Exactly solvable pieces for the SU(3) Heisenberg model on the hexagonal pyrochlore lattice, J = (1, 1/4)

SU(3) spins, each with three colours, sit on the infinite hexagonal pyrochlore lattice (corner-sharing tetrahedra on the sites of hexagonal diamond). Its 3D cell has eight sites (A1 to A6, B1, B2), and A2(1,1,0) is A2 shifted by (1,1,0) cells. Each cell's 24 bonds form two symmetry classes:
class 1, J₁ = 1: A1–A2, A1–A2(1,1,0), A1–A3, A1–A3(1,0,0), A2–A3, A2–A3(0,−1,0), A4–A5, A4–A5(0,1,0), A4–A6, A4–A6(1,1,0), A5–A6, A5–A6(1,0,0) (making sheets)
class 2, J₂ = 1/4: A1–B1(1,0,0), A1–B2, A2–B1(0,−1,0), A2–B2, A3–B1, A3–B2, A4–B1, A4–B2(0,1,1), A5–B1, A5–B2(0,0,1), A6–B1, A6–B2(−1,0,1) (making a connected net)
H = Σ J Pᵢⱼ counts each bond once, and Pᵢⱼ swaps two sites' colours. Bound the ground-state energy per site, e.

Decimal bounds are rounded outwards (lower ones down, upper ones up). Gaps and percentages come from the printed numbers.

Let pₖ be the mean of ⟨P⟩ over class k. The classes have 3/2 and 3/2 bonds per site, so e = (3/2)p₁ + (3/8)p₂. An operator inequality on a small piece, averaged over its symmetry copies, constrains p₁ and p₂ in any state. Minimizing e under such constraints gives a lower bound. A piece's sites are numbered as listed. The sum C of all swaps within a set equals Σ (column − row) over the boxes of its Young diagram, which has at most three rows, and subsets' diagrams combine by the Littlewood–Richardson rule. Diagrams are given by row lengths, in the order of the C terms.

Single bonds allow −1 ≤ p₁, p₂ ≤ 1, so e ≥ −15/8, with the optimum p = (−1, −1).

Stars.
(a) On the four-arm star {A1, A2, A3, A3(1,0,0), A2(1,1,0)}, P₁₂+P₁₃+P₁₄+P₁₅ = C(1…5) − C(2…5) has minimum −2, at [2,2,1] [2,2] (C = −2, 0) and [3,1,1] [3,1] (C = 0, 2), and next −1, at [4,1] [4] (C = 5, 6). Its four bonds of class 1 give 4p₁ ≥ −2, which the last optimum's −4 violates.
(b) On the six-arm star {A1, A2, A3, B2, A3(1,0,0), B1(1,0,0), A2(1,1,0)}, P₁₂+P₁₃+P₁₄+P₁₅+P₁₆+P₁₇ = C(1…7) − C(2…7) has minimum −2, at [3,3,1] [3,3] (C = 1, 3), [4,2,1] [4,2] (C = 3, 5) and [5,1,1] [5,1] (C = 7, 9), and next −1. Its bonds 1–2, 1–3, 1–5, 1–7 (class 1) and 1–4, 1–6 (class 2) give 4p₁ + 2p₂ ≥ −2, which the last optimum's −6 violates.
By (a) and (b), e = (3/16)(4p₁) + (3/16)(4p₁ + 2p₂) ≥ −3/8 − 3/8 = −3/4, now at p = (−1/2, 0).

Simplices.
(c) On the tetrahedron {A1, A2, A3, B2}, P₁₂+P₁₃+P₁₄+P₂₃+P₂₄+P₃₄ = C(1…4) has minimum −2, at [2,1,1], and next 0, at [2,2]. Its bonds 1–2, 1–3, 2–3 (class 1) and 1–4, 2–4, 3–4 (class 2) give 3p₁ + 3p₂ ≥ −2, which the last optimum's −3/2 satisfies.
They gain nothing, as p = (−1/2, 0) still satisfies all 3 inequalities kept for these pieces. The others are p₁ + 2p₂ ≥ −3, from equal weights on the triangle {A1, A2, B2}; and 3p₁ ≥ −3, from equal weights on the triangle {A1, A2, A3}.

Complete multipartite pieces.
(d) On the square {A1, A2, A3, B2} (opposite corners first), P₁₃+P₁₄+P₂₃+P₂₄ = C(1…4) − C(3,4) − C(1,2) has minimum −2, at [2,1,1] [2] [1,1] (C = −2, 1, −1) and [2,2] [2] [2] (C = 0, 1, 1), up to swapping like groups of sites, and next 0, for example at [2,1,1] [1,1] [1,1] (C = −2, −1, −1). Its bonds 1–3, 2–3 (class 1) and 1–4, 2–4 (class 2) give 2p₁ + 2p₂ ≥ −2, which the last optimum's −1 satisfies.
They gain nothing, as p = (−1/2, 0) still satisfies the one inequality kept for these pieces.

Pieces with weighted inner bonds.
(e) On the 7-site piece {A1, A2, A3, B2, A3(1,0,0), B1(1,0,0), A2(1,1,0)}, 3(P₁₂+P₁₃+P₁₄+P₁₅+P₁₆+P₁₇) + P₂₃+P₂₄+P₃₄+P₅₆+P₅₇+P₆₇ = 3C(1…7) − 3C(2…7) + C(5…7) + C(2…4) has minimum −6, at [3,2,2] [3,2,1] [2,1] [1³] (C = −1, 0, 0, −3), [3,3,1] [3,3] [2,1] [2,1] (C = 1, 3, 0, 0) and [4,2,1] [4,2] [2,1] [2,1] (C = 3, 5, 0, 0), up to swapping like groups of sites, and next −3. Its six class-1 and six class-2 bonds, counted with their weights, give 14p₁ + 10p₂ ≥ −6, which the last optimum's −7 violates.
By (a) and (e), e = (39/160)(4p₁) + (3/80)(14p₁ + 10p₂) ≥ −39/80 − 9/40 = −57/80, now at p = (−1/2, 1/10).

Trial states give upper bounds.
A group of n sites, antisymmetrized in n colours, has P = −1 inside. Between groups of n and m sites with s colours in common, ⟨P⟩ = s/(nm).
Colour {A1, A2, A3} with 1,2,3, {A4, A5, A6} with 1,2,3, {B1} with 1 and {B2} with 1, and repeat in every cell. Then p₁ = (6 × (−1) + 6 × 1/3)/12 = −1/3 and p₂ = 1/3, so e ≤ −3/8 = −0.375.
Random colours have e = 5/8, and the trial state gains 1 on that.

Each row keeps the pieces above it, except in the last column. Gaps run from the exact fractions above to the −3/8 of the trial state, relative to that gain.
pieces added | inequalities kept for these pieces (the strongest for each left side) | e ≥ | gap | e ≥ from these and single bonds
single bonds | 4 | −1.8750 | 150% | −1.8750
stars | 6 | −0.7500 | 38% | −0.7500
simplices | 3 | −0.7500 | 38% | −1.3750
complete multipartite pieces | 1 | −0.7500 | 38% | −1.5000
pieces with weighted inner bonds | 35 | −0.7125 | 34% | −0.9375
The last column also rests on:
  3p₁ − 9p₂ ≥ −6, from weights 1 (2–3, 2–4, 3–4) and −3 (1–2, 1–3, 1–4) on the tetrahedron {B1, A3, A1(−1,0,0), A2(0,1,0)}
  for simplices, e = (9/8)p₁ + (1/8)(3p₁ + 3p₂) ≥ −9/8 − 1/4 = −11/8
  for complete multipartite pieces, e = (9/8)p₁ + (3/16)(2p₁ + 2p₂) ≥ −9/8 − 3/8 = −3/2
  for pieces with weighted inner bonds, e = (1/16)(3p₁ − 9p₂) + (3/32)(14p₁ + 10p₂) ≥ −3/8 − 9/16 = −15/16
Of the inequalities kept in all rows together, 37 aren't printed above, as no bound in the table needs them.

So −0.7125 ≤ e ≤ −0.3750. The trial state leaves slack 2/3 in (a) and 14/3 in (e). Multiplied by 39/160 and 3/80, that is 48% and 52% of the gap of 27/80. With e ≤ −3/8, single bonds and the lettered inequalities force −0.500 ≤ p₁ ≤ −0.153; p₂ ≥ −0.385. Separable pairs have p₁ ≥ 0, so there are entangled bonds in class 1.

Varying J₂ alone also uses:
  6p₁ + 18p₂ ≥ −6, from weights 3 (1–2, 1–3, 1–4, 1–5, 1–6, 1–7) and 1 (2–3, 2–4, 3–4, 5–6, 5–7, 6–7) on the 7-site piece {B1, A3, A1(−1,0,0), A2(0,1,0), A4, A5, A6}
The bound is then a broken line:
J₂ | optimal p | e ≥
0 to 5/7 | (−1/2, 1/10) | −3/4 + (3/20)J₂
5/7 to 2 | (−1/4, −1/4) | −3/8 − (3/8)J₂